Band bottom of a square array of quantum dots with plane group p4

A particle in the infinite continuum has H = −∇²/(4π²) + V. The cell is spanned by perpendicular vectors of length 1. With centres in fractional coordinates, V = −1 in discs of radius 0.15 centred at (0.05, 3/4), (1/4, 0.05), (3/4, 0.95) and (0.95, 1/4); V = −2.5 in a disc of radius 0.11 centred at (1/2, 1/2); and V = 0 elsewhere. Bound its least energy E₀.

Bounds are rounded outwards (lower ones down, upper ones up), and each term in a sum's upper bound is rounded up. Percentage widths come from the printed numbers.

The discs fill f = 4×π×0.15² ≈ 0.282743 and π×0.11² ≈ 0.038013 of the cell. So ⟨V⟩ ≈ −0.37778, its variance is σ² ≈ 0.3776, and −2.5 ≤ E₀ ≤ −0.3777. Wave vectors are listed in the reciprocal basis, so exp(2πi G·r) is periodic for integers G = (h, j), and |G|² = h² + j². The ground state is periodic, and every wave but the constant has kinetic energy t = |G|² ≥ 1. Temple's bound fails, since 1 − 2.5 doesn't exceed ⟨V⟩. Capping all those t at 1 lowers H to 1 + V minus the projector on the constant. So E is a lower bound if 1 + V − E is positive, with harmonic mean at least 1. At E = −1.5685 that mean is 1/(0.282743/1.5685 + 0.038013/0.0685 + 0.679244/2.5685) ≈ 1.00035.

The Fourier coefficients are V(G) = Σ V f F S, where F = 2J₁(x)/x at x = 2π|G| × radius, and S is the mean of exp(−2πi G·r) over the centres. Let w sum |V(G)|² over a set of equivalent G, so that by Parseval the w total σ². Off the constant, H ≥ t − 2.5, so by the Schur complement any E below −1.5 with Σ w/(t − 2.5 − E) ≤ ⟨V⟩ − E is a lower bound. Try E = −1.5037, with F and w calculated from unrounded values:

G | count | t | x | F | S | w | w/(t − 0.9963) ≤
(1, 0) | 4 | 1 | 0.94, 0.69 | 0.893, 0.941 | 0.476, −1 | 0.0037444 | 1.01200
(1, 1) | 4 | 2 | 1.33, 0.98 | 0.794, 0.885 | 0, 1 | 0.028309 | 0.02821
(2, 0) | 4 | 4 | 1.88, 1.38 | 0.617, 0.779 | −0.095, 1 | 0.013186 | 0.00439
(2, 1) | 4 | 5 | 2.11, 1.55 | 0.539, 0.730 | −0.182, −1 | 0.037641 | 0.00941
(1, 2) | 4 | 5 | 2.11, 1.55 | 0.539, 0.730 | −0.769, −1 | 0.13915 | 0.03476
(2, 2) | 4 | 8 | 2.67, 1.95 | 0.339, 0.593 | −0.809, 1 | 0.001805 | 0.00026
(3, 0) | 4 | 9 | 2.83, 2.07 | 0.283, 0.551 | 0.294, −1 | 0.003316 | 0.00042
(3, 1) | 4 | 10 | 2.98, 2.19 | 0.232, 0.511 | 0.559, 1 | 0.029076 | 0.00323
(1, 3) | 4 | 10 | 2.98, 2.19 | 0.232, 0.511 | −0.559, 1 | 0.0005558 | 0.00007

The remaining 0.1208, or 32% of σ², has t ≥ 13 and adds at most 0.01007. The total, 1.10282, is under ⟨V⟩ − E ≥ 1.12592, so E₀ ≥ −1.5037, which beats −1.5685.

Now keep all waves below t = Λ, and write [g] for a function's matrix in them. Schur's bound subtracts ([V²] − [V]²)/(Λ − 2.5 − E) from [V]. Capping the kinetic energy at Λ replaces [V] by [1/(Λ + V − E)]⁻¹ − Λ + E, since a positive g is at least [1/g]⁻¹. Either way, E is a lower bound if t plus that matrix has no eigenvalue below E.

waves | Λ | Ritz (upper) | Schur | capped | width/(⟨V⟩ − E₀) | time
1 | 1 | −0.37 | −1.78 | −1.57 | 1590% | 25 ms
9 | 4 | −0.39 | −0.62 | −0.55 | 212% | 18 ms
21 | 8 | −0.439 | −0.486 | −0.476 | 49% | 24 ms
69 | 25 | −0.4515 | −0.4571 | −0.4567 | 6.9% | 52 ms
193 | 64 | −0.4528 | −0.4542 | −0.4542 | 1.9% | 0.2 s
593 | 193 | −0.45326 | −0.45349 | −0.45348 | 0.29% | 2.6 s

So −0.45348 ≤ E₀ ≤ −0.45326. The table's percentages take ⟨V⟩ − E₀ as 0.07548. From 69 waves on, the width falls about as Λ^−1.5. The Ritz state has kinetic energy 0.097, and 32% and 9.4% of its weight in the two sets of discs, which fill 28% and 3.8%.

Second-order perturbation theory has Σw/t ≈ 0.003744 + 0.014155 + 0.003297 + 0.007528 + 0.027830 + 0.000226 + 0.000368 + 0.002908 + 0.000056, plus at most 0.00930. Its energy, in [−0.4472, −0.4378], is provably too high.

At other strengths:

V scaled by | ⟨V⟩ | capped, one wave | E₀ from 193 waves
−1 | 0.3778 | 0.1843 | [0.31986, 0.32055]
0.25 | −0.0944 | −0.1278 | [−0.09858, −0.09852]
1 | −0.3778 | −1.5685 | [−0.4542, −0.4528]
4 | −1.5111 | −9.0430 | [−4.767, −4.702]